Bounding an observable with 2-RDM conditions: one C=C bond and one C–H σ bond of cis-hex-3-ene-1,5-diyne with its C3–C4 bond stretched to 3.35 Å

cis-hex-3-ene-1,5-diyne (C₆H₄, SMILES C#C/C=C\C#C, with its heavy atoms numbered from the left), with its C3–C4 bond stretched from 1.34 to 3.35 Å. Bond lengths in Å: C4–H9 1.08. We keep 6 electrons in 6 localized RHF/6-31G orbitals, and freeze the other 34. Filled in the mean field: 1 = σ(C4–H9), 2 = σ(C3–C4), 3 = π(C3–C4). Empty: 4 = σ*(C3–C4), 5 = π*(C3–C4), 6 = σ*(C4–H9).

H = Σ h_pq E_pq + ½ Σ (pq|rs)(E_pq E_rs − δ_qr E_ps), where E_pq = a_p†a_q + b_p†b_q, and a and b annihilate up and down electrons. Our bounds are for this finite model, defined by these rounded integrals, with h_pq = h_qp, (pq|rs) = (qp|rs) = (rs|pq) and all others zero. Repulsion integrals under 8 were replaced by their mean field. All energies are in millihartree.
h11 = −2580, h22 = −1859, h33 = −1693, h44 = −1784, h55 = −1678, h66 = −1619, h12 = 4, h14 = 22, h16 = −207, h24 = 256, h26 = −16, h35 = 275, h46 = 64
(11|11) = 681, (11|22) = 306, (11|33) = 292, (11|44) = 317, (11|55) = 313, (11|66) = 631, (22|22) = 362, (22|33) = 299, (22|44) = 375, (22|55) = 316, (22|66) = 291, (33|33) = 307, (33|44) = 316, (33|55) = 323, (33|66) = 276, (44|44) = 405, (44|55) = 340, (44|66) = 301, (55|55) = 348, (55|66) = 295, (66|66) = 644
(12|12) = 29, (13|13) = 23, (14|14) = 24, (15|15) = 28, (16|16) = 148, (23|23) = 16, (24|24) = 163, (25|25) = 16, (26|26) = 22, (34|34) = 15, (35|35) = 150, (36|36) = 10, (45|45) = 19, (46|46) = 17, (56|56) = 14
(11|12) = −38, (11|14) = 11, (11|16) = 32, (11|24) = −140, (11|26) = 41, (11|35) = −150, (11|46) = 12, (22|12) = 23, (22|14) = −17, (22|16) = 45, (22|26) = −14, (33|12) = 10, (33|16) = 49, (33|26) = −11, (44|12) = 24, (44|14) = −17, (44|16) = 62, (44|26) = −19, (55|12) = 12, (55|16) = 60, (55|26) = −12, (66|12) = −46, (66|14) = 16, (66|16) = −16, (66|24) = −130, (66|26) = 44, (66|35) = −138, (66|46) = 15
(12|14) = −24, (12|16) = 29, (12|46) = −8, (13|15) = −25, (13|36) = 13, (13|56) = −16, (14|16) = −15, (14|24) = 16, (14|46) = 9, (15|36) = −15, (15|56) = 18, (16|24) = −40, (16|26) = −29, (16|35) = −43, (16|46) = 16, (23|45) = 17, (24|35) = 129, (24|46) = −22, (25|34) = 15, (26|35) = −8, (26|46) = −13, (35|46) = −20, (36|56) = −12

We want two-sided bounds on A = n4 + n5 + n6, the number of electrons excited into σ*(C3–C4), π*(C3–C4) and σ*(C4–H9), in the lowest singlet. Which conditions matter for it? The variational 2-RDM (two-electron reduced density matrix) lower bound, or bootstrap, is a semidefinite program. Its unknowns are the one- and two-body moments (expectation values), and it minimizes ⟨H⟩ under conditions that the true state meets. The moments that it finds, the minimizer, need not be those of any state. They can be taken real, and averaged over spin rotations and the changes of orbitals' signs that leave H unchanged. We start with the sum rules ⟨N⟩ = 6, ⟨E_pq N⟩ = 6⟨E_pq⟩ and ⟨S²⟩ = 0, and with ⟨O†O⟩ ≥ 0 for every O that removes two electrons (the P condition), adds two (Q) or moves one (G). To bound A, we minimize ⟨A⟩ or ⟨−A⟩ instead, with the ceiling ⟨H⟩ ≤ −7653.09, which is just above the energy of the trial state. At each step we try further conditions, going on to larger ones, up to a limit, if none gains much. We shortlist them by their results, and from that list keep the cheapest that narrows the range at least nine tenths as much as the best. Tables also give the gain in the energy bound.

For orbital 1, say, α1 = a1†a1, β1 = b1†b1, α1′ = 1 − α1, n1 = E11, m1 = 2 − n1, S1 is its spin, and z1, s1 and d1 project on zero, single and double occupation. A configuration lists the number of electrons in each orbital. We compare with a trial state, here the lowest singlet eigenvector, at −7653.093. Its main configurations, with their weights rounded down, are 222000 65.3%, 220020 11.1%, 211110 8.7%, 202200 8.5%, 200220 3.8%, 022002 0.44%. Numbers are computed in floating point unless they are called proved. Proved bounds are rounded outwards. Unproved energies and gains can be off by 1 in their last digit, as we round them so that they add up. Working uses the printed numbers, an expectation value given without working uses the unrounded moments, and a 0 may be a small number rounded.

The trial state has ⟨A⟩ = 0.7815. Adding λA to H, made Hermitian, would change its energy by λ⟨A⟩ − ½χλ² to second order, with χ = 8.02 per hartree. So actual states with a small extra energy g can shift ⟨A⟩ by about √(2χg). P, Q and G bound the energy by −7665.000, which is g = 11.910 below the ceiling, and that suggests a range of ±0.4371. Diagonalizing H + λA for all λ shows that actual singlet states within that g shift it by −0.3799 and +0.4762 at most.

Step 1. The range is 0.3975 to 1.1971, a width of 0.7996. We always look at the end that is further from the trial state's value. Here that is the upper end, the minimizer of ⟨−A⟩. We show a few of the moments, rounded, in units of 10⁻⁴. We mostly pick ones that differ a lot from the trial state's, or that A or a test below depends on.
moment | meaning | trial state | minimizer
m3 | holes in π(C3–C4) | 4058 | 6355
n4 | electrons in σ*(C3–C4) | 3554 | 5644
n5 | electrons in π*(C3–C4) | 4015 | 5939
n6 | electrons in σ*(C4–H9) | 246 | 389
m3n5 | holes in π(C3–C4) times electrons in π*(C3–C4) | 7071 | 10209
S2·S3 | spin correlation of σ(C3–C4) and π(C3–C4) | −666 | −1507
E52E43 | electrons from σ(C3–C4) to π*(C3–C4) and from π(C3–C4) to σ*(C3–C4) | −3388 | −4525
Against the trial state, the minimizer changes the terms of H that move no electrons by +36.09. Among the others, it saves most on moving two electrons from σ(C3–C4) and π(C3–C4) to σ*(C3–C4) and π*(C3–C4) (−17.94), then an electron from σ*(C3–C4) to σ*(C4–H9) (−6.50).

To find the numbered tests, we scan thousands of simple inequalities at the minimizer, and pick a few that it breaks, favouring short ones with a large estimated gain. For contrast, we sometimes add one that it meets.

(1) W = 5 S2·S3 − 3 S2·S4 vanishes unless σ(C3–C4) has an unpaired electron. If only orbital 3 has one too, W ≥ −15/4, and if only 4 has, W ≥ −¾. If both have, W is ½ in the quartet and −4 or 3 in the doublets. So W ≥ −4 s2.
⟨4 s2 + 5 S2·S3 − 3 S2·S4⟩ = 4(1819) + 5(−1507) − 3(312) = −1195, which is impossible. The trial state gives 280.

(2) X = m3 − n5, or 2 less the electrons in π(C3–C4) and π*(C3–C4), takes integer values, so X² ≥ X.
⟨X⟩ = ⟨m3 − n5⟩ = 6355 − 5939 = 416
⟨X²⟩ = ⟨m3 + n5 + 2 z3 + 2 d5 − 2 m3n5⟩ = 6355 + 5939 + 2(1987) + 2(2124) − 2(10209) = 98
⟨½X(X − 1)⟩ = ½(98) − ½(416) = −159, which is impossible. The trial state gives 51.

(3) An odd number of electrons in σ(C3–C4), π(C3–C4) and π*(C3–C4) leaves a net spin. With Y = m2 + m3 − n5 − 1 and T = S2 + S3 − S5, Y + 2Tz is odd, so its square is at least 1, and averaging over rotations gives 3Y² + 4T² ≥ 3.
⟨Y²⟩ = ⟨1 − m2 − m3 + 3 n5 + 2 z2 + 2 z3 + 2 d5 + 2 m2m3 − 2 m2n5 − 2 m3n5⟩ = 10000 − 5263 − 6355 + 3(5939) + 2(1722) + 2(1987) + 2(2124) + 2(3435) − 2(3458) − 2(10209) = 7401
⟨T²⟩ = ⟨¾ s2 + ¾ s3 + ¾ s5 + 2 S2·S3 − 2 S2·S5 − 2 S3·S5⟩ = ¾(1819) + ¾(2381) + ¾(1690) + 2(−1507) − 2(−123) − 2(333) = 983.5
⟨3Y² + 4T² − 3⟩ = 3(7401) + 4(983.5) − 30000 = −3863, which is impossible. The trial state gives 283.

Erdahl's T1 condition is ⟨O†O + OO†⟩ ≥ 0 for any sum O of products of three annihilators. The three-body terms cancel. T2 is like T1, but for products of a creator followed by two annihilators. T2′ extends T2 by letting each of its two squares add its own single annihilators, on any of the same orbitals, to O. Braces limit O to some orbitals. Three sets in braces give the orbitals for each of O's three factors. We can ask that a few orbitals have a positive reduced density matrix, with only the electron numbers and spins that the other orbitals can complete. Its higher moments are new unknowns, shared with any other condition on those orbitals. A triangle inequality says that the probabilities of an occupation pattern on three spin orbitals and of its opposite have a nonnegative sum. The Brillouin conditions are ⟨[H, E_pq]⟩ = 0, which holds in any eigenstate.
A condition's cost is its number of Lagrange multipliers: one for an equation or inequality, and r(r + 1)/2 for each spin block with r rows, which makes 2034 for P, Q and G.
To search for good orbitals for a type of condition, we estimate the gains of many choices for the end that we look at, solve with up to three of the most promising, and list the best for that end. Other candidates may just take the orbitals of a numbered test. In all we solve with 19 conditions, and list 10.
condition | cost | energy gain | least ⟨A⟩ | greatest ⟨A⟩ | width
(2) alone | 1 | 0.280 | 0.3979 | 1.1921 | 0.7942
Brillouin conditions | 15 | 0.000 | 0.3976 | 1.1971 | 0.7995
T1 on {2,3,5} | 37 | 1.160 | 0.4041 | 1.1800 | 0.7759
T1 on {2,4}{3,5}{3,5} | 39 | 1.097 | 0.4090 | 1.1702 | 0.7612
(3) for every choice of orbitals | 60 | 0.234 | 0.3987 | 1.1869 | 0.7882
density matrix of {2,3,4} | 105 | 0.932 | 0.4090 | 1.1852 | 0.7762
density matrix of {2,4,5} | 105 | 1.087 | 0.4105 | 1.1845 | 0.7740
T1 on {1,2,4,6} | 220 | 1.629 | 0.4132 | 1.1507 | 0.7375
all triangle inequalities | 440 | 0.369 | 0.4001 | 1.1868 | 0.7867
T2′ on {4,5,6}†{2,3}{4,5} | 673 | 2.129 | 0.4269 | 1.1704 | 0.7435
The Brillouin conditions close 0% of the energy gap, and under 1% of the range. We keep T1 on {1,2,4,6}.

Step 2. We look at the upper end, the minimizer of ⟨−A⟩.
moment | meaning | trial state | minimizer
n4 | electrons in σ*(C3–C4) | 3554 | 5300
n5 | electrons in π*(C3–C4) | 4015 | 5865
n6 | electrons in σ*(C4–H9) | 246 | 342
z2 | σ(C3–C4) empty | 1290 | 1768
m3n5 | holes in π(C3–C4) times electrons in π*(C3–C4) | 7071 | 10123

(4) An odd number of electrons in π(C3–C4) leaves a net spin. With Y = m3 − 1 and T = 2 S1 + 2 S2 + S3, Y + 2Tz is odd, so 3Y² + 4T² ≥ 3.
⟨Y²⟩ = ⟨1 − m3 + 2 z3⟩ = 10000 − 6071 + 2(2180) = 8289
⟨T²⟩ = ⟨3 s1 + 3 s2 + ¾ s3 + 8 S1·S2 + 4 S1·S3 + 4 S2·S3⟩ = 3(72) + 3(1576) + ¾(1711) + 8(−53) + 4(2) + 4(−1194) ≈ 1035
⟨3Y² + 4T² − 3⟩ = 3(8289) + 4(1035) − 30000 = −993, which is impossible. The trial state gives 338.

(5) This tests the amplitude for moving two electrons from π(C3–C4) and σ*(C3–C4) to σ(C3–C4) and π*(C3–C4) with the T1 operators u = a2a3b5, v = b2a3a5 and w = a3b3a4, writing (u,v) for ⟨u†v + vu†⟩.
(u,u) = ⟨α2α3β5 + α2′α3′β5′⟩ = ⟨½ n5 + ¼ m2m3 − ¼ m2n5 − ¼ m3n5 + ⅓ S2·S3 − ⅓ S2·S5 − ⅓ S3·S5⟩ = ½(5865) + ¼(2662) − ¼(2715) − ¼(10123) + ⅓(−1194) − ⅓(−198) − ⅓(247) ≈ −25.8, which is already impossible
(v,v) = ⟨β2α3α5 + β2′α3′α5′⟩ = ⟨½ n5 + ¼ m2m3 − ¼ m2n5 − ¼ m3n5 − ⅓ S2·S3 − ⅓ S2·S5 + ⅓ S3·S5⟩ = ½(5865) + ¼(2662) − ¼(2715) − ¼(10123) − ⅓(−1194) − ⅓(−198) + ⅓(247) ≈ 935
(w,w) = ⟨α3β3α4 + α3′β3′α4′⟩ = ⟨½ n4 + z3 − ½ m3n4⟩ = ½(5300) + 2180 − ½(2941) = 3359.5
(u,v) = ⟨−a2†b5†b2a5⟩ = ⟨⅔ S2·S5⟩ = ⅔(−198) = −132
(u,w) = ⟨a2†b5†b3a4⟩ = ⟨⅙ E23E54 + ⅓ E53E24⟩ = ⅙(−6429) + ⅓(1938) = −425.5
(v,w) = ⟨−a5†b2†b3a4⟩ = ⟨−⅓ E23E54 − ⅙ E53E24⟩ = −⅓(−6429) − ⅙(1938) = 1820
For O = 7u − 4v + 3w, (O,O) = 49(−25.8) + 16(935) + 9(3359.5) − 56(−132) + 42(−425.5) − 24(1820) ≈ −10228, which is impossible. The trial state gives 1993.

We solve with 22 conditions, and list 10. From a long list like this one we also drop some at random, but never the best of all for that end.
condition | cost | energy gain | least ⟨A⟩ | greatest ⟨A⟩ | width
(4) alone | 1 | 0.035 | 0.4132 | 1.1489 | 0.7357
(5) alone | 1 | 0.000 | 0.4132 | 1.1439 | 0.7307
Brillouin conditions | 15 | 0.000 | 0.4132 | 1.1507 | 0.7375
(4) for every choice of orbitals | 60 | 0.050 | 0.4132 | 1.1487 | 0.7355
T1 on {2,3,4,5} | 220 | 2.061 | 0.4473 | 1.1284 | 0.6811
density matrices of {1,2,3}, {2,3,4}, {2,3,5} and {2,4,5} | 420 | 0.985 | 0.4299 | 1.1421 | 0.7122
density matrix of {2,3,4,5} | 860 | 3.466 | 0.4740 | 1.1142 | 0.6402
T1 on {1,3,4,5,6} | 875 | 1.842 | 0.4373 | 1.1039 | 0.6666
T2 on {2,3,5}†{2,3,5}{3,4,5,6} | 2208 | 2.441 | 0.4551 | 1.1235 | 0.6684
all of T1 | 2695 | 6.005 | 0.5238 | 1.0226 | 0.4988
We keep all of T1.

Step 3. We look at the lower end, the minimizer of ⟨A⟩.
moment | meaning | trial state | minimizer
m3 | holes in π(C3–C4) | 4058 | 2630
n4 | electrons in σ*(C3–C4) | 3554 | 2423
n5 | electrons in π*(C3–C4) | 4015 | 2591
n6 | electrons in σ*(C4–H9) | 246 | 224
E52E43 | electrons from σ(C3–C4) to π*(C3–C4) and from π(C3–C4) to σ*(C3–C4) | −3388 | −894

Doublet or quartet limits O to that spin.
We solve with 17 conditions, and list 8.
condition | cost | energy gain | least ⟨A⟩ | greatest ⟨A⟩ | width
Brillouin conditions | 15 | 0.000 | 0.5238 | 1.0226 | 0.4988
T2′ on {1,2} | 81 | 0.000 | 0.5238 | 1.0226 | 0.4988
T2 on {1,2,3} | 423 | 0.000 | 0.5238 | 1.0226 | 0.4988
density matrix of {2,3,4,5} | 860 | 1.055 | 0.5621 | 1.0006 | 0.4385
T1 on {1,2,3,4,6} | 875 | 0.000 | 0.5238 | 1.0226 | 0.4988
T2 on {2,3,4,5}†{2,5}{2,3,4,5} | 1386 | 0.135 | 0.5287 | 1.0224 | 0.4937
density matrices of {1,2,4,6} and {2,3,4,5} | 1720 | 2.002 | 0.5915 | 0.9656 | 0.3741
quartet T2 | 4095 | 0.281 | 0.5316 | 1.0153 | 0.4837
We keep the density matrices of {1,2,4,6} and {2,3,4,5}.

Step 4. We look at the lower end, the minimizer of ⟨A⟩.
moment | meaning | trial state | minimizer
m3 | holes in π(C3–C4) | 4058 | 2996
n4 | electrons in σ*(C3–C4) | 3554 | 2732
n5 | electrons in π*(C3–C4) | 4015 | 2939
n6 | electrons in σ*(C4–H9) | 246 | 244
E52E43 | electrons from σ(C3–C4) to π*(C3–C4) and from π(C3–C4) to σ*(C3–C4) | −3388 | −2013

(6) The spin of π*(C3–C4) can couple to σ(C4–H9) only while that holds one electron, and S1·S5 is −¾ in a singlet and ¼ in a triplet. So S1·S5 ≤ ¼ s1.
⟨¼ s1 − S1·S5⟩ = ¼(79) − 10 = 9.75, so it holds. The trial state gives 27.8.

The stability condition is ⟨[O†, [H, O]]⟩ ≥ 0 for every combination O of the E_pq, which keeps N and S and so can't lower the energy.
We solve with 24 conditions, and list 10.
condition | cost | energy gain | least ⟨A⟩ | greatest ⟨A⟩ | width
Brillouin conditions | 15 | 0.030 | 0.5938 | 0.9649 | 0.3711
all triangle inequalities | 440 | 0.000 | 0.5915 | 0.9656 | 0.3741
stability condition | 666 | 0.000 | 0.5915 | 0.9656 | 0.3741
density matrix of {1,2,3,4} | 860 | 0.523 | 0.6121 | 0.9428 | 0.3307
doublet T2 on {4,5,6}†{1,2}{1,4,5,6} | 1035 | 0.038 | 0.5934 | 0.9655 | 0.3721
T2 on {4,5,6}†{4,5,6}{1,2,4,5} | 2208 | 0.040 | 0.5933 | 0.9656 | 0.3723
quartet T2 | 4095 | 0.199 | 0.5995 | 0.9597 | 0.3602
T2 on {1,2,3,4,5}†{2,4,5}{1,3,4,5} | 6085 | 0.025 | 0.5929 | 0.9650 | 0.3721
T2′ on {1,2,3,4}†{2,4,5,6}{2,3,4,5,6} | 6706 | 0.340 | 0.6059 | 0.9531 | 0.3472
T2 on {1,3,4,5,6} | 9150 | 0.117 | 0.5966 | 0.9626 | 0.3660
We keep the density matrix of {1,2,3,4}.

For comparison, we add whole conditions to P, Q and G in place of ours.
condition | cost | energy gap | width | width with the Brillouin conditions too
all of T1 | 2695 | 4.273 | 0.4988 | 0.4988
all of T2′ | 30201 | 2.215 | 0.3652 | 0.3651

For the conditions that we kept, the Lagrange multipliers write A and −A as constants plus terms with nonnegative expectation values (sum-of-squares certificates, too long to print). Rounding them and the trial state, checking in exact arithmetic and rounding the result outwards proves 0.6121 ≤ ⟨A⟩ ≤ 0.9428.